Local energies for the Bose–Hubbard model on an open chain of five sites

The bonds ⟨ij⟩ are 1–2, 2–3, 3–4, 4–5. N bosons have H = −Σ t(bᵢ†bⱼ + bⱼ†bᵢ) + Σ U nᵢ(nᵢ − 1)/2. Enclose the lowest eigenvalue E₀ for
  (a) N = 2; t = 3; U = −2
  (b) N = 2; t = 1 on 1–2, 4–5 and 2 elsewhere; U = 8 on sites 1, 5 and 12 elsewhere
  (c) N = 2; t = 1 on 1–2, 4–5 and 3 elsewhere; U = −1 on sites 2, 4 and 1 elsewhere

Bounds are rounded outwards (lower ones down, upper ones up). Percentages come from the rounded numbers as printed.

(a) Use the symmetric wavefunction ψ of the N positions, labelled by the sites' occupations. A hop from a site with n bosons then carries a factor n. No off-diagonal element is positive, so by Perron–Frobenius some ground state is nonnegative and has every symmetry. Up to the site permutation (1 5)(2 4), the amplitudes (with their weights) are ψ₁ on 20000 (2), ψ₂ on 11000 (4), ψ₃ on 10100 (4), ψ₄ on 10010 (4), ψ₅ on 10001 (2), ψ₆ on 02000 (2), ψ₇ on 01100 (4), ψ₈ on 01010 (2), ψ₉ on 00200 (1). The weight w counts the configurations that share an amplitude, times N!/Π nᵢ!. H is symmetric for the squared norm Σ wψ², and ⟨H⟩ = Σ wψ(Hψ)/Σ wψ². On the amplitudes, H acts as
  (Hψ)₁ = −2ψ₁ − 6ψ₂
  (Hψ)₂ = −3ψ₁ − 3ψ₃ − 3ψ₆
  (Hψ)₃ = −3ψ₂ − 3ψ₄ − 3ψ₇
  (Hψ)₄ = −3ψ₃ − 3ψ₅ − 3ψ₈
  (Hψ)₅ = −6ψ₄
  (Hψ)₆ = −6ψ₂ − 2ψ₆ − 6ψ₇
  (Hψ)₇ = −3ψ₃ − 3ψ₆ − 3ψ₈ − 3ψ₉
  (Hψ)₈ = −6ψ₄ − 6ψ₇
  (Hψ)₉ = −12ψ₇ − 2ψ₉
The row sums are −8, −9, −9, −9, −6, −14, −12, −12, −14, so E₀ ≥ −14 (Gershgorin).

For any positive ψ, the lowest level is a weighted average of the entry-by-entry ratios Hψ/ψ, as the overlap of ψ with that nonnegative ground state shows. So the least ratio is a lower bound (Barta), while ⟨H⟩ is an upper bound. ψ = (1, 1, 1, 1, 1, 2, 2, 2, 3) gives Hψ = (−8, −12, −12, −12, −6, −22, −24, −18, −30), with ratios −8, −12, −12, −12, −6, −11, −12, −9, −10. The least gives E₀ ≥ −12, and ⟨H⟩ = (−16 − 48 − 48 − 48 − 12 − 88 − 192 − 72 − 90)/(2 + 4 + 4 + 4 + 2 + 8 + 16 + 8 + 9) = −614/57 ≤ −10.7719.

ψ = (5, 7, 7, 6, 4, 13, 13, 11, 17) gives Hψ = (−52, −75, −78, −66, −36, −146, −144, −114, −190), with ratios of about −10.4, −10.71, −11.14, −11, −9, −11.23, −11.08, −10.36, −11.18. The least gives E₀ ≥ −146/13 ≥ −11.2308, and ⟨H⟩ = (−520 − 2100 − 2184 − 1584 − 288 − 3796 − 7488 − 2508 − 3230)/(50 + 196 + 196 + 144 + 32 + 338 + 676 + 242 + 289) ≤ −10.9560.

Hence −11.2308 ≤ E₀ ≤ −10.9560, a gap of 3.1% of the trial energy's depth below the best unsymmetrized configuration (at −2). Numerically (uncertified) E₀ ≈ −10.9722, so the lower bound has 94% of the slack.

(b) Now
  (Hψ)₁ = 8ψ₁ − 2ψ₂
  (Hψ)₂ = −ψ₁ − 2ψ₃ − ψ₆
  (Hψ)₃ = −2ψ₂ − 2ψ₄ − ψ₇
  (Hψ)₄ = −2ψ₃ − ψ₅ − ψ₈
  (Hψ)₅ = −2ψ₄
  (Hψ)₆ = −2ψ₂ + 12ψ₆ − 4ψ₇
  (Hψ)₇ = −ψ₃ − 2ψ₆ − 2ψ₈ − 2ψ₉
  (Hψ)₈ = −2ψ₄ − 4ψ₇
  (Hψ)₉ = −8ψ₇ + 12ψ₉
The row sums are 6, −4, −5, −4, −2, 6, −7, −6, 4, so E₀ ≥ −7.

ψ = (1, 2, 3, 3, 2, 2, 5, 6, 3) gives Hψ = (4, −9, −15, −14, −6, 0, −25, −26, −4), with ratios of about 4, −4.5, −5, −4.67, −3, 0, −5, −4.33, −1.33. The least gives E₀ ≥ −5, and ⟨H⟩ = (8 − 72 − 180 − 168 − 24 − 500 − 312 − 12)/(2 + 16 + 36 + 36 + 8 + 8 + 100 + 72 + 9) = −180/41 ≤ −4.3902.

ψ = (2, 7, 11, 10, 5, 5, 17, 19, 9) gives Hψ = (2, −29, −51, −46, −20, −22, −77, −88, −28), with ratios of about 1, −4.14, −4.64, −4.6, −4, −4.4, −4.53, −4.63, −3.11. The least gives E₀ ≥ −51/11 ≥ −4.6364, and ⟨H⟩ = (8 − 812 − 2244 − 1840 − 200 − 220 − 5236 − 3344 − 252)/(8 + 196 + 484 + 400 + 50 + 50 + 1156 + 722 + 81) ≤ −4.4931.

Hence −4.6364 ≤ E₀ ≤ −4.4931, a gap of 3.2% of the trial energy's depth below the best unsymmetrized configuration (at 0). Numerically E₀ ≈ −4.5080, so the lower bound has 90% of the slack.

(c) Now
  (Hψ)₁ = ψ₁ − 2ψ₂
  (Hψ)₂ = −ψ₁ − 3ψ₃ − ψ₆
  (Hψ)₃ = −3ψ₂ − 3ψ₄ − ψ₇
  (Hψ)₄ = −3ψ₃ − ψ₅ − ψ₈
  (Hψ)₅ = −2ψ₄
  (Hψ)₆ = −2ψ₂ − ψ₆ − 6ψ₇
  (Hψ)₇ = −ψ₃ − 3ψ₆ − 3ψ₈ − 3ψ₉
  (Hψ)₈ = −2ψ₄ − 6ψ₇
  (Hψ)₉ = −12ψ₇ + ψ₉
The row sums are −1, −5, −7, −5, −2, −9, −10, −8, −11, so E₀ ≥ −11.

ψ = (1, 2, 2, 2, 1, 5, 5, 4, 6) gives Hψ = (−3, −12, −17, −11, −4, −39, −47, −34, −54), with ratios −3, −6, −8.5, −5.5, −4, −7.8, −9.4, −8.5, −9. The least gives E₀ ≥ −47/5 = −9.4, and ⟨H⟩ = (−6 − 96 − 136 − 88 − 8 − 390 − 940 − 272 − 324)/(2 + 16 + 16 + 16 + 2 + 50 + 100 + 32 + 36) = −226/27 ≤ −8.3703.

ψ = (1, 3, 4, 3, 1, 10, 12, 9, 15) gives Hψ = (−5, −23, −30, −22, −6, −88, −106, −78, −129), with ratios of about −5, −7.67, −7.5, −7.33, −6, −8.8, −8.83, −8.67, −8.6. The least gives E₀ ≥ −53/6 ≥ −8.8334, and ⟨H⟩ = (−10 − 276 − 480 − 264 − 12 − 1760 − 5088 − 1404 − 1935)/(2 + 36 + 64 + 36 + 2 + 200 + 576 + 162 + 225) ≤ −8.6178.

Hence −8.8334 ≤ E₀ ≤ −8.6178, a gap of 2.8% of the trial energy's depth below the best unsymmetrized configuration (at −1). Numerically E₀ ≈ −8.6580, so the lower bound has 81% of the slack.